Delsarte–Yudin and Cohn–Woo three-point bounds for 13 particles on the sphere S¹⁰ with the Riesz repulsion 1/r⁵

N = 13 classical particles lie on the unit sphere in ℝ¹¹, and r is the chord between two. The energy E sums 1/r⁵ over all 78 pairs, and E₀ is its minimum.

Bounds are rounded outwards (lower ones down, upper ones up). The percentages that pairs and triples leave or close come from the printed bounds.

With t = x·y = 1 − r²/2, a pair has f(t) = 1/(2 − 2t)^(5/2). The zonal polynomials of S¹⁰ are P₁ = t, P₂ = (11t² − 1)/10, P₃ = (13t³ − 3t)/10, P₄ = (65t⁴ − 26t² + 1)/40, … By the addition theorem, each structure factor S_k = 1 + (2/13) Σ_pairs P_k(t) is a sum of squares. For h = Σ c_k P_k,
E = 84.5 c₀ − 6.5 h(1) + Σ_pairs (f − h) + 6.5 Σ_(k≥1) c_k S_k,
so E₀ ≥ 84.5 c₀ − 6.5 h(1) if h ≤ f and c₁, c₂, … ≥ 0.

Where should h touch f? The uniform moments are ⟨t^j⟩ = 0, 1/11, 0, … If S₁ to S_m vanished, a particle's 12 partners would have Σ t^j = 13⟨t^j⟩ − 1 = −1, 2/11, −1, … up to j = m. Rule m, the Gauss or Radau quadrature for these sums, puts w partners at each root t of a polynomial. As f's derivatives are nonnegative, its Hermite interpolant there is an h ≤ f. Each has c_k ≥ 0, and proves E₀ ≥ 6.5 Σ w f. The last column is the rule's own 1 + Σ w P_(m+1)(t), which no real configuration can make negative. All entries are calculated from the unrounded t and w.
m | polynomial | t (w) | f(t) | lower bound | S_(m+1)
1 | 12t + 1 | −1/12 (12) | 0.1447 | 11.287 | −0.11
2 | (t + 1)(121t + 9) | −1 (0.12), −0.074 (11.88) | 0.03125, 0.1478 | 11.436 | 1.1
At m = 3, 11t² + 110t + 9 has a root outside (−1, 1). Rule 2 has S₄ = 1.4, S₅ = 0.78, S₆ = 1.0, S₇ = 0.93, S₈ = 1.1, and nothing negative up to k = 14, so by duality those degrees add nothing.

For an explicit h of degree 2, round the nodes to −1, −0.1, −0.1 (doubled where h is tangent). Calculated unrounded and shown to 5 decimals, f's divided differences are
order 0: 0.03125, 0.1393, 0.1393
order 1: 0.12005, 0.31659
order 2: 0.21837
h = 0.03125 + 0.12005(t + 1) + 0.21837(t + 1)(t + 0.1)
= 0.17314 + 0.36026t + 0.21837t²
= 0.19299 + 0.36026 P₁ + 0.19852 P₂.
Here f − h = (t + 1)(t + 0.1)² f⁽³⁾(ξ)/6 ≥ 0, h(1) = 0.75177 and E₀ ≥ 11.42.

Could real particles follow rule 2? Call its shells A, B. The polynomials ℓ_a = Σ ℓ_ak P_k that are 1 on shell a and 0 on the others are −0.0804 − 1.0804 P₁, 1.0804 + 1.0804 P₁. Sums of their products would be uniform averages, so a pair in shell c, at t, would carry 13 Σ ℓ_ak ℓ_bk P_k(t)/n_k − ℓ_a(1)δ_bc − ℓ_b(1)δ_ac triangles with the other sides a and b, where n_k = 1, 11 counts harmonics. The table uses the unrounded t and ℓ.
ab on c | Gram determinant | count
AA on A | −4 | 1.026
AB on A | −1.154 | −1.91
BB on A | −0.022 | 13.794
AA on B | −1.154 | −0.019
AB on B | −0.022 | 0.135
BB on B | 0.983 | 10.749
The count is negative for AB on A and AA on B. The count is positive, although a negative determinant forbids the triangle, for AA on A, BB on A and AB on B.

For three distinct particles x, y, z let u = x·y, v = x·z, p = y·z − uv and q = (1 − u²)(1 − v²). The zonal polynomials of the azimuths about x become Q₀ = 1, Q₁ = p, Q₂ = (10p² − q)/9, Q₃ = (4p³ − pq)/3, Q₄ = (56p⁴ − 24p²q + q²)/33, Q₅ = (224p⁵ − 140p³q + 15pq²)/99, … Averaged over triples, M_k[i, j] = 11⟨u^i v^j Q_k⟩ + ⟨u^(i+j) (1 − u²)^k⟩ is positive semidefinite, by the same addition theorem, and the Gram determinant requires q ≥ p². A semidefinite program adds this up to total degree D, and interval arithmetic verifies its bound.
D | moments | nearest shells t (w) with w > 0.06, uncertified | lower bound | seconds
4 | 10 | −1 (0.1), −0.23 (0.5), −0.07 (11.4) | 11.466 | 0.09
6 | 22 | −0.85 (0.2), −0.08 (10.3), 1×10⁻⁵ (1.6) | 11.4948 | 0.2
8 | 40 | −0.89 (0.1), −0.22 (1.3), −0.06 (10.5) | 11.5394 | 0.6
10 | 66 | −0.94 (0.1), −0.16 (1.1), −0.09 (8.8), 0.02 (2) | 11.5466 | 0.96
12 | 101 | −0.95 (0.1), −0.11 (6.5), −0.04 (4.8), 0.07 (0.5) | 11.5468 | 5.6
14 | 146 | −0.93 (0.1), −0.22 (0.1), −0.1 (9), −0.002 (2.6), 0.09 (0.2) | 11.5470 | 8.2

The best of 1000 numerical descents has, numerically, 2 kinds of site (11 + 2). Its pairs lie at t = −1 (×1), −1/10 (×55), 0 (×22), where f = 0.03125, 0.1393, 0.1768. Its verified energy gives 11.5470 ≤ E₀ ≤ 11.5817. Pairs alone leave 1.3% of the upper bound. Triples close 20.6% of that at D = 4, 40.4% at D = 6, 71.0% at D = 8, 75.9% at D = 10, 76.0% at D = 12 and 76.2% at D = 14, leaving 0.30%.

At D = 8 the gain over pairs (uncertified) falls to 21% without M₁ and 18% without M₂. It stays above 95% without any one of q ≥ p², M₀, M₃ and M₄. At D = 14, S₁ to S₄ are 0.0025, 0.023, 1.2, 1.3 in the relaxed optimum and 0, 0.062, 1.1, 1.4 in the trial. On the trial, the certificate's slack comes from M₂ (95%) and smaller terms (5%). No pair's slack can exceed the gap, so interval bounds on it show that a ground state has every r in [0.69, 0.81] or [0.95, 2].